Bounds on the spin states of a dimer of σ-, π- and δ-bonded ions with 11 electrons

The cluster has eight orbitals and 11 electrons, with model parameters in eV:
- ion A: orbitals σ, π, π′ and δ at ε = 0, with σ raised by 0.3; U = 5, J = 0.8
- ion B: orbitals σ, π, π′ and δ at ε = −2, with σ raised by 0.3; U = 5, J = 0.8
Each atom has Σ εᵢnᵢ + U Σ nᵢ↑nᵢ↓, plus Kanamori's (U − 5J/2)nᵢnⱼ − 2J Sᵢ·Sⱼ + J(c†ᵢ↑c†ᵢ↓cⱼ↓cⱼ↑ + h.c.) for each pair of its orbitals. The hopping −t Σσ (c†ᵢσ cⱼσ + h.c.) has t = 1.6 for A(σ)–B(σ); t = 0.8 for A(π)–B(π) and A(π′)–B(π′); t = 0.2 for A(δ)–B(δ).

E(S) is this finite model's lowest energy with total spin S, measured from 68 eV, the rounded minimum without hopping. Which spin is lowest, and how much of the Hilbert space does a proof need?

Bounds are rounded outwards (lower ones down, upper ones up, after a tiny safety margin that can shift even round values). Unless stated otherwise, differences and percentages come from the printed numbers.

Write n(s) for an atom with n electrons and spin s. The atomic multiplets used below are
- A: 4(2) at 15.9; 5(3/2) at 31.1 and 31.4; 5(1/2) at 33.370 and 33.5; 6(1) at 48.9 and 49.2
- B: 5(3/2) at 21.1; 5(1/2) at 23.370 and 23.5; 6(1) at 36.9 and 37.2; 6(0) at 38.331 and 38.5; 7(1/2) at 55.3 and 55.6

Sort the states of spin S into classes by the multiplet on each atom. If a state's parts have lengths xₖ, then ⟨H⟩ ≥ Σ fₖxₖ² − 2Σ τₖₗxₖxₗ, where fₖ is class k's atomic energy and τₖₗ, for l < k, is the norm of the hopping between two classes. So this comparison matrix's lowest eigenvalue bounds E(S) from below. H also conserves the parity of the electron count in each of {A(σ), B(σ)}, {A(π), B(π)}, {A(π′), B(π′)} and {A(δ), B(δ)}, so each parity sector can have its own matrix, and E(S) is at least the least of their bounds. Numerically a lowest state lies in (even, even, odd, even) for S = 1/2, (even, odd, odd, odd) for S = 3/2 and (odd, odd, odd, even) for S = 5/2. There the matrix has 62 classes for S = 1/2, 28 classes for S = 3/2 and six classes for S = 5/2, of which the table lists the main ones.

class | A B | f | τ to earlier rows, S = 1/2 | τ to earlier rows, S = 3/2 | τ to earlier rows, S = 5/2 | x² at the bound, S = 3/2 | true weight
1 | 5(3/2) 6(1) | 0 | – | – | no such state | 0.355 | 0.461
2 | 5(3/2) 6(1) | 31.1 + 37.2 − 68 = 0.3 | no such state | no such state | – | – | –
3 | 5(3/2) 6(1) | 31.4 + 36.9 − 68 = 0.3 | no such state | no such state | – | – | –
4 | 5(3/2) 6(0) | 1.6 | no such state | – | no such state | 0.075 | 0.070
5 | 5(3/2) 6(0) | 1.731 | no such state | – | no such state | 0.045 | 0.051
6 | 6(1) 5(3/2) | 2 | 0.267 to 1 | 0.824 to 1 | no such state | 0.087 | 0.083
7 | 6(1) 5(3/2) | 2.3 | no such state | no such state | 1.60 to 2, 1.13 to 3 | – | –
8 | 5(1/2) 6(1) | 2.4 | 1.07 to 6 | 0.848 to 6 | no such state | 0.082 | 0.052
9 | 5(1/2) 6(1) | 2.57 | 1.61 to 6 | 1.28 to 6 | no such state | 0.056 | 0.041
10 | 4(2) 7(1/2) | 3.2 | no such state | 0.704 to 1, 0.908 to 4, 1.61 to 5 | no such state | 0.042 | 0.057
11 | 4(2) 7(1/2) | 3.5 | no such state | no such state | 1.13 to 2, 1.60 to 3 | – | –
12 | 5(1/2) 6(0) | 4 | – | no such state | no such state | – | –
13 | 6(1) 5(1/2) | 4.4 | 1.07 to 1, 0.400 to 8, 0.571 to 9, 0.999 to 12 | 0.848 to 1, 1.15 to 4, 0.673 to 8, 1.14 to 9 | no such state | 0.049 | 0.022
14 | 6(1) 5(1/2) | 4.57 | 1.61 to 1, 0.571 to 8, 0.0474 to 9, 0.988 to 12 | 1.28 to 1, 0.988 to 4, 1.10 to 5, 1.14 to 8, 0.146 to 9 | no such state | 0.066 | 0.071
the rest | … | … | … | … | … | 0.143 | 0.092

With their entries unrounded, the whole matrices' lowest eigenvalues are at least −2.565, −2.372 and −1.643. Next, keep all states below a cut in f. Alone they give an upper bound. Keeping their coupling to the rest, whose own block is replaced by floors from its comparison matrix, gives a lower bound. For S = 3/2 the cuts keep 24, 165, 344, 436 and 496 of 504 states. The last row is a verified diagonalization, and the others took 7.1 s in all.

method | E(1/2) | E(3/2) | E(5/2)
classes by charge alone | ≥ −3.502 | ≥ −3.455 | ≥ −2.030
classes by multiplet | ≥ −2.954 | ≥ −2.710 | ≥ −1.643
classes by multiplet and parity | ≥ −2.565 | ≥ −2.398 | ≥ −1.643
cut at 1 eV | [−2.565, 0.001] | [−2.398, 0.001] | [−1.643, 0.001]
cut at 3 eV | [−2.565, −0.184] | [−2.398, −0.545] | [−1.643, −1.103]
cut at 6 eV | [−2.091, −0.843] | [−1.904, −1.146] | [−1.643, −1.583]
cut at 10 eV | [−1.712, −1.589] | [−1.797, −1.686] | [−1.643, −1.642]
cut at 16 eV | [−1.686, −1.668] | [−1.796, −1.762] | [−1.643, −1.642]
all states | [−1.6857, −1.6856] | [−1.7959, −1.7958] | [−1.6425, −1.6424]

For S = 3/2 the multiplet bound in the sector shown misses the last row's upper end by 0.5762 eV, or 32% of |E(3/2)|, which measures the gain from hopping. Making the true state's couplings between classes all negative accounts for 29% of the unrounded slack; that part is interference around loops of classes. The ground state is a quartet, and the doublet is 110.1 to 110.3 meV higher. Given its upper bound, the rows down to the cut at 10 eV already exclude the other spins shown. Comparing the bounds by multiplet and parity with each other would wrongly favour S = 1/2.

With every hopping scaled, the bound by multiplet and parity and a numerical eigenvector give these brackets.

factor | E(1/2) | E(3/2) | E(5/2) | width/|E(3/2)|
0.25 | [−0.1098, −0.1015] | [−0.100, −0.084] | [−0.0715, −0.0687] | 19%
0.5 | [−0.488, −0.411] | [−0.490, −0.383] | [−0.37249, −0.37248] | 28%
1.5 | [−5.756, −3.675] | [−4.986, −3.798] | [−3.06233, −3.06232] | 31%
2 | [−9.224, −6.013] | [−7.732, −5.997] | [−4.54166, −4.54165] | 29%